Casimir inequalities for a spin-(½, ½, 1, 3/2) Heisenberg strip with four sites, one square and two pentagons per cell

Each cell n ∈ ℤ has spins aₙ, bₙ, cₙ and dₙ of lengths ½, ½, 1 and 3/2 (ħ = 1), and

H = Σₙ [2 (aₙ·bₙ + bₙ·aₙ₊₁ + dₙ·bₙ₊₁) − 3 (aₙ·dₙ + bₙ·cₙ + cₙ·dₙ)].

Bound the ground-state energy per cell, e, in exact rationals by adding angular momenta.

Bounds and percentage ranges are rounded outwards (lower ends down, upper ends up), but a fraction's decimal after ≈ is rounded to the nearest. The gap and percentages come from the printed bounds.

Averaged over n, let x = ⟨aₙ·bₙ⟩, y = ⟨aₙ·dₙ⟩, z = ⟨bₙ·cₙ⟩, u = ⟨bₙ·aₙ₊₁⟩, v = ⟨cₙ·dₙ⟩ and w = ⟨dₙ·bₙ₊₁⟩, so that e = 2x − 3y − 3z + 2u − 3v + 2w. A block here is two groups of spins, with one coupling inside each and one between them. The pairs in a group of total length A add up to [A(A + 1) − Σs(s + 1)]/2, and groups of lengths A ≥ B have a scalar product in [−B(A + 1), AB]. A block's lowest level is a linear inequality on the means, and a linear program combines these.

Single bonds give x ≥ −3/4, y ≤ 3/4, z ≤ 1/2, u ≥ −3/4, v ≤ 3/2 and w ≥ −5/4, so e ≥ −3/2 − 9/4 − 3/2 − 3/2 − 9/2 − 5/2 = −55/4 = −13.75.

Blocks of three spins:
- b₁·(a₁ + a₂) ≥ −½×(1 + 1), so x + u ≥ −1 (the last optimum had −3/2).
- b₂·(d₁ + a₂) ≥ −½×(2 + 1), so x + w ≥ −3/2 (was −2).
- b₂·(d₁ + a₃) ≥ −½×(2 + 1), so u + w ≥ −3/2 (was −2).
Then e = (x + u) + (x + w) − 3y − 3z + (u + w) − 3v ≥ −1 − 3/2 − 9/4 − 3/2 − 3/2 − 9/2 = −49/4 = −12.25. An optimal point is x = −1/2, y = 3/4, z = 1/2, u = −1/2, v = 3/2, w = −1.

Blocks of four spins:
- b₂·(d₁ + a₂ + a₃) ≥ −½×(5/2 + 1), so x + u + w ≥ −7/4 (was −2).
Then e = 2(x + u + w) − 3y − 3z − 3v ≥ −7/2 − 9/4 − 3/2 − 9/2 = −47/4 = −11.75. An optimal point is x = −1/4, y = 3/4, z = 1/2, u = −3/4, v = 3/2, w = −3/4. Such blocks of five or six gain nothing in x, y, z, u, v and w alone.

Bring in the uncoupled p = ⟨aₙ·cₙ⟩, which must cancel in the end:
- With a₁ + b₁ of length 0 or 1, −c₁·(a₁ + b₁) + a₁·b₁ is at least 0 − 3/4 = −3/4 or −1 + 1/4 = −3/4, so x − z − p ≥ −3/4.
- With a₁ + c₁ of length ½ or 3/2, −d₁·(a₁ + c₁) + a₁·c₁ is at least −3/4 − 1 = −7/4 or −9/4 + 1/2 = −7/4, so −y − v + p ≥ −7/4.
Then e = 2(x − z − p) − y + 2(−y − v + p) − z + 2(u + w) − v ≥ −3/2 − 3/4 − 7/2 − 1/2 − 3 − 3/2 = −43/4 = −10.75. An optimal point is x = 1/4, y = 3/4, z = 1/2, u = −3/4, v = 3/2, w = −3/4, p = 1/2.

All two-group blocks of up to six among seven consecutive spins (ordered a₁, b₁, c₁, d₁, a₂, …), with 24 unknowns, stay at −43/4. The uncoupled p was picked with hindsight, by trying subsets of the means in this program's certificate.

From above, take products of blocks in which two groups at full length are coupled to their least total spin. The projection theorem gives the moments, and a bond between blocks has their product. Periods of 1 and 2 cells were searched.
- Single spins, repeated every two cells: point a₁, b₁, c₁, d₁ up and a₂, b₂, c₂, d₂ down. Then x = 1/4, y = 3/4, z = 1/2, u = −1/4, v = 3/2 and w = −3/4, so e ≤ −39/4 = −9.75.
- Pairs: nothing lower was found.
- Up to five spins, repeated every two cells: couple c₁ + d₁ + a₃ (spin 3) with b₂ to total spin 5/2, pointing up, so that ⟨c₁·b₂⟩ = −2/3, ⟨d₁·b₂⟩ = −1, ⟨b₂·a₃⟩ = −1/3, ⟨cᶻ₁⟩ = 20/21, ⟨dᶻ₁⟩ = 10/7, ⟨aᶻ₃⟩ = 10/21 and ⟨bᶻ₂⟩ = −5/14; likewise c₂ + d₂ + a₄ with b₃, pointing down. Then x = 25/147, y = 100/147, z = 50/147, u = −1/3, v = 3/2 and w = −1, so e ≤ −969/98 ≈ −9.8878.

Numerically, locally translation-invariant density matrices on 9 spins certify e ≥ −10.457 (2 s for the best cluster tried), and a matrix-product state of bond dimension 32 certifies e ≤ −10.316 (2 s). The gap between the rational bounds −43/4 and −969/98 is 0.862, about 8.4% of |e| ≈ 10.316. By the numerical bounds, the rational lower bound's own error is 33 to 51% of that gap.

The matrix-product state has x = 0.210, y = 0.725, z = 0.465, u = −0.336, v = 1.476, w = −1.033 and p = 0.482 (uncertified). Its excess over −43/4, which includes its own error, is the sum of each inequality's slack times its multiplier:

inequality | slack | multiplier | product
x − z − p ≥ −3/4 | 0.013 | 2 | 0.026
y ≤ 3/4 | 0.025 | 1 | 0.025
−y − v + p ≥ −7/4 | 0.031 | 2 | 0.062
z ≤ 1/2 | 0.035 | 1 | 0.035
u + w ≥ −3/2 | 0.131 | 2 | 0.262
v ≤ 3/2 | 0.024 | 1 | 0.024

These products, from the rounded means, add up to 0.434.